Delsarte–Yudin bounds for 32 particles on the sphere S² with the Yukawa repulsion exp(−4r)/r

N = 32 classical particles lie on the unit sphere in ℝ³, and r is the chord between two. The energy E sums exp(−4r)/r over all 496 pairs, and E₀ is its minimum.

Bounds are rounded outwards (lower ones down, upper ones up). Gaps come from the printed bounds, and shares of the gap are rounded so that they add up.

Write exp(−4r)/r as f(t), with t = x·y = 1 − r²/2. The zonal polynomials of S² are P₁ = t, P₂ = (3t² − 1)/2, P₃ = (5t³ − 3t)/2, P₄ = (35t⁴ − 30t² + 3)/8, P₅ = (63t⁵ − 70t³ + 15t)/8, P₆ = (231t⁶ − 315t⁴ + 105t² − 5)/16, P₇ = (429t⁷ − 693t⁵ + 315t³ − 35t)/16, … By the addition theorem, each structure factor S_k = 1 + (1/16) Σ_pairs P_k(t) is a sum of squares. For h = Σ c_k P_k,
E = 512 c₀ − 16 h(1) + Σ_pairs (f − h) + 16 Σ_(k≥1) c_k S_k,
so E₀ ≥ 512 c₀ − 16 h(1) if h ≤ f and c₁, c₂, … ≥ 0.

Where should h touch f? The uniform moments are ⟨t^j⟩ = 0, 1/3, 0, 1/5, 0, 1/7, 0, 1/9, 0, … If S₁ to S_m vanished, a particle's 31 partners would have Σ t^j = 32⟨t^j⟩ − 1 = −1, 29/3, −1, 27/5, −1, 25/7, −1, 23/9, −1, … up to j = m. Rule m, the Gauss or Radau quadrature for these sums, puts w partners at each root t of a polynomial. As f's derivatives are nonnegative, its Hermite interpolant there is an h ≤ f. Each has c_k ≥ 0, and proves E₀ ≥ 16 Σ w f. The last column is the rule's own 1 + Σ w P_(m+1)(t), which no real configuration can make negative. All entries are calculated from the unrounded t and w.
m | polynomial | t (w) | f(t) | lower bound | S_(m+1)
1 | 31t + 1 | −1/31 (31) | 0.002221 | 1.10 | −14
2 | (t + 1)(45t − 13) | −1 (7.72), 0.289 (23.28) | 0.0001677, 0.007109 | 2.66 | −15
3 | 42t² + 3t − 13 | −0.593 (15.4), 0.522 (15.6) | 0.0004440, 0.02045 | 5.21 | −10
4 | (t + 1)(65t² − 20t − 13) | −1 (3.41), −0.319 (15.74), 0.627 (11.85) | 0.0001677, 0.0009284, 0.03653 | 7.17 | −10
5 | 115t³ + 15t² − 63t − 3 | −0.786 (8.46), −0.047 (13.59), 0.702 (8.95) | 0.0002759, 0.002115, 0.05921 | 8.97 | −7.3
6 | (t + 1)(175t³ − 45t² − 75t + 9) | −1 (1.88), −3/5 (9.92), 0.116 (11.82), 0.742 (7.37) | 0.0001677, 0.0004364, 0.003679, 0.07841 | 10.02 | −6.7
7 | 140t⁴ + 35t³ − 105t² − 15t + 9 | −0.872 (5.13), −0.391 (9.67), 0.246 (9.93), 0.767 (6.27) | 0.0002248, 0.0007595, 0.005987, 0.09566 | 10.681 | −4.1
8 | (t + 1)(189t⁴ − 14t³ − 126t² + 6t + 9) | −1 (1.12), −0.754 (6.3), −0.261 (9.04), 0.311 (8.76), 0.778 (5.78) | 0.0001677, 0.0002974, 0.001099, 0.007798, 0.1041 | 10.918 | −1.6
9 | 441t⁵ + 315t⁴ − 350t³ − 210t² + 45t + 15 | −0.941 (2.49), −0.673 (6.05), −0.210 (8.43), 0.329 (8.35), 0.780 (5.68) | 0.0001919, 0.0003634, 0.001277, 0.008389, 0.1059 | 10.9589 | 4.8
At m = 10, the rule has a root outside (−1, 1). Rule 9 has S₁₁ = 7.3, S₁₂ = −3.8, S₁₃ = −0.60, S₁₄ = 1.1, S₁₅ = −0.24.

For an explicit h of degree 6, round the nodes to −1, −0.6, −0.6, 0.1, 0.1, 0.75, 0.75 (doubled where h is tangent). Calculated unrounded and shown to 5 decimals, f's divided differences are
order 0: 0.00017, 0.00044, 0.00044, 0.00348, 0.00348, 0.08359, 0.08359
order 1: 0.00067, 0.00111, 0.00435, 0.01231, 0.12324, 0.64002
order 2: 0.0011, 0.00462, 0.01138, 0.17066, 0.79505
order 3: 0.0032, 0.00964, 0.11799, 0.96059
order 4: 0.00586, 0.08026, 0.62415
order 5: 0.04251, 0.40288
order 6: 0.20593
h = 0.00017 + 0.00067(t + 1) + 0.0011(t + 1)(t + 0.6) + 0.0032(t + 1)(t + 0.6)² + 0.00586(t + 1)(t + 0.6)²(t − 0.1) + 0.04251(t + 1)(t + 0.6)²(t − 0.1)² + 0.20593(t + 1)(t + 0.6)²(t − 0.1)²(t − 0.75)
= 0.00204 + 0.01568t − 0.00346t² − 0.09657t³ + 0.01469t⁴ + 0.29992t⁵ + 0.20593t⁶
= 0.03324 + 0.08628 P₁ + 0.10415 P₂ + 0.09467 P₃ + 0.06754 P₄ + 0.03809 P₅ + 0.01426 P₆.
Here f − h = (t + 1)(t + 0.6)²(t − 0.1)²(t − 0.75)² f⁽⁷⁾(ξ)/5040 ≥ 0, h(1) = 0.4382 and E₀ ≥ 10.0.

Rule 9 violates S₁₂ ≥ 0. Linear programs go further, with h ≤ f proved in interval arithmetic.
degree | k > 9 held at S_k ≈ 0 | nearest shells t (w) with w ≥ 0.01, uncertified | lower bound | next S_k ≤ −0.002 (k ≤ 28) | seconds
12 | 12 | −0.194 (8.08), 0.332 (8.26), 0.78 (5.67) | 10.9628 | S₁₃ = −4.6 | 0.09
13 | 12, 13 | −0.12 (5.61), 0.34 (7.97), 0.78 (5.64) | 10.9702 | S₁₄ = −3.6 | 0.09
14 | 12, 13, 14 | 0.032 (3.11), 0.353 (7.34), 0.781 (5.61) | 10.9777 | S₁₅ = −3.1 | 0.1
15 | 12, 13, 14, 15 | 0.166 (3.52), 0.376 (5.93), 0.781 (5.57) | 10.9844 | S₁₆ = −1.8 | 0.1
28 | 12, 13, 14, 15, 16, 17, 23, 24, 25, 26 | 0.224 (4.55), 0.397 (4.56), 0.782 (5.55) | 10.9876 | – | 0.1

The best of 1000 numerical descents has, numerically, the point group Ih, 2 kinds of site (20 + 12) and the Delaunay coordinations 5 (×12), 6 (×20). Its pairs lie at t = −1 (×16), −0.795 (×60), −0.745 (×30), −0.447 (×30), −1/3 (×60), −0.188 (×60), 0.188 (×60), 1/3 (×60), 0.447 (×30), 0.745 (×30), 0.795 (×60), where f = 0.0001677, 0.0002700, 0.0003040, 0.0006513, 0.0008917, 0.001364, 0.004789, 0.008543, 0.01418, 0.08068, 0.1202 (at the unrounded t). Its verified energy gives 10.9876 ≤ E₀ ≤ 11.0418. Relative to the upper bound, the gap is 90% at degree 1, 76% at 2, 53% at 3, 35% at 4, 19% at 5, 9.3% at 6, 3.3% at 7, 1.1% at 8, 0.75% at 9, 0.72% at 12, 0.65% at 13, 0.58% at 14, 0.52% at 15 and 0.49% at 28.

Of the remaining gap of 0.0542, Σ (f − h) supplies 55.8% (all shares are uncertified, and from unrounded values). Here the trial's pairs are assigned to the relaxed optimum's nearest shell in t, for the first 7 of 11:
r | partners, relaxed | partners, trial | share of gap
0.661 | 5.55 | 5.63 | 53.8%
1.098 | 4.56 | 5.63 | 1.5%
1.246 | 4.55 | 3.75 | under 0.1%
1.330 | 0.018 | 0 | 0%
1.556 | 6.41 | 3.75 | 0.1%
1.691 | 2.92 | 5.63 | 0.4%
1.827 | 0.82 | 0 | 0%
The S_k supply 44.2%, with 0.6% from those that the next table leaves out. Forbidding P_k at degree 28 adds the last column to the relative gap. A 0 means zero within the solvers' tolerance.
k | c_k | relaxed S_k | trial S_k | share of gap | loss
1 | 0.109 | 0 | 0 | 0% | 98%
2 | 0.136 | 0 | 0 | 0% | 85%
6 | 0.0452 | 0 | 0.011 | 14.5% | 15%
7 | 0.0234 | 0 | 0 | 0% | 7.2%
8 | 0.00949 | 0 | 0 | 0% | 2.2%
9 | 0.00240 | 0 | 0 | 0% | 0.27%
10 | 0 | 6.5 | 7.6 | 0% | 0
11 | 0 | 2.4 | 0 | 0% | 0
12 | 0.000645 | 0 | 1.4 | 26.2% | 0.14%
16 | 0.000212 | 0 | 0.46 | 2.9% | 0.015%

No slack term can exceed the gap, so a ground state has every r ≥ 0.46 (by interval bounds on the last f − h; the trial's least is 0.641) and S₁ ≤ 0.0542/(16c₁) ≤ 0.032, or |Σx| ≤ 1.1.